Stark shift of 3-methyl-3H-diazirine at 300 kV/cm

Treat 3-methyl-3H-diazirine (SMILES CC1N=N1) as a rigid rotor with principal axes a, b and c, ignoring nuclear spin and any torsion or inversion (whose tunnelling can average away a component of a real dipole). Its calculated dipole (B3LYP/def2-SVPD) is 1.94 D along the a axis and 0.8 D along the c axis. With no angular momentum about the field, a state is a function of the field's direction n = (x, y, z) in the frame (a, b, c). In GHz, with its rounded rotational constants, a coupling of 0.5034 per D·kV/cm and L = −i n×∇ on the unit sphere,

H = 24.8 L_x² + 6.76 L_y² + 6.44 L_z² − 293x − 121z.

Bound its lowest eigenvalue E, and how well 300 kV/cm orients the dipole. All claims are about this model, not about experiment.

Bounds, including derived ones and any figure marked "at least", are rounded outwards (lower ones down, upper ones up), and the field term's minimum is rounded down. Gaps and percentages come from the printed bounds.

The field term alone gives E ≥ −317.002. To use the kinetic energy, take Barta's bound E ≥ min Hψ/ψ with ψ = exp(k·n). The linear part of this local energy is (13.2k_x − 293)x + (31.56k_z − 121)z, when k_y = 0, and the rest is −24.8(n×k)_x² − 6.76(n×k)_y² − 6.44(n×k)_z². Cancelling the linear part, with k ≈ (22.2, 0, 3.83), proves E ≥ −3538, worse than before. The better choice k = (4, 0, 1.3) has

Hψ/ψ ≈ −240.2x − 79.972z − 11.424x² + 70.304xz − 144.952y² − 108.16z².

Add 144.96(x² + y² + z² − 1), which is zero, and complete the squares:

133.5(x + 0.2632z − 0.8994)² + 0.008y² + 27.55(z − 0.3039)² − 255.52.

Done in exact fractions, this gives E ≥ −255.52.

From above, k = (4.4, 0, 1.42) has |⟨n⟩| = coth 2|k| − 1/(2|k|) = 0.89185595, with |k| = 4.6234619, and energy (0.89185595/4.6234619)(6.6·4.4² + 15.78·1.42² − 293·4.4 − 121·1.42). Hence E ≤ −251.042.

For a convergent ladder, keep the spherical harmonics up to J, and within the rest replace the field term by its minimum, about −317.002. That lowers H and leaves only shell J + 1 coupled; higher shells lie above 6.44(J + 2)(J + 3) − 317.002. At J = 0 the coupled levels solve E = −293²/[3(−303.8 − E)] − 121²/[3(−285.4 − E)], the rest of shell 1 lies at −285.8, and the bound is the least of all these.

J | lower | Ritz (upper) | gap/|E| | time
0 | −388 | 0 | 154% | 4 ms
1 | −365 | −175 | 76% | 5 ms
2 | −329 | −228 | 40% | 5 ms
3 | −284 | −245 | 16% | 6 ms
4 | −254.6 | −250.1 | 1.8% | 6 ms
5 | −251.33 | −251.01 | 0.13% | 8 ms
6 | −251.147 | −251.127 | 0.0080% | 10 ms
7 | −251.13741 | −251.13651 | 0.00036% | 10 ms
8 | −251.13706 | −251.13702 | 1.6×10⁻⁵% | 20 ms
9 | −251.13705 | −251.13704 | 4.0×10⁻⁶% | 20 ms

So the exponentials miss E by 1.7% from below and 0.038% from above, and the ladder passes them at J = 4 and J = 6. Second-order perturbation theory, −(293²/13.2 + 121²/31.56)/3 = −2323, is too low by at least 2000. Harmonic libration about the field, with quanta 65.47 and 76.02, gives half their sum less 317.002, or −246.3, too high by at least 4.8. Taken alone, the dipole along a gives [−234.16, −234.15] and the dipole along c gives [−68.543, −68.542]; their sum is too low by at least 51.

E is concave in the field, and its slope against the relative field is −√(293² + 121²)⟨cos⟩, for the angle between dipole and field. At 297 and 303 kV/cm it is at least −248.3211 and −253.9549, against at most −251.137 midway. So (−248.3211 + 251.137)/0.01 ≤ √(293² + 121²)⟨cos⟩ ≤ (−251.137 + 253.9549)/0.01, and for 3-methyl-3H-diazirine ⟨cos⟩ lies in [0.88829, 0.88893]. The last Ritz state has ⟨n⟩ = (0.847, 0, 0.276), uncertified, for a dipole along (0.924, 0, 0.382). The next eigenvalue of this H, 13.2 above E without a field, lies in [−175.4281, −175.4279] by the last row's matrices, which is 75.7089 to 75.7092 above it.

Gaps and ratios use the printed bounds unless stated. Intermediate decimals and uncertified values are each rounded from full precision. The comparisons with E use the table's best bounds, which are tighter than the worked exponentials'.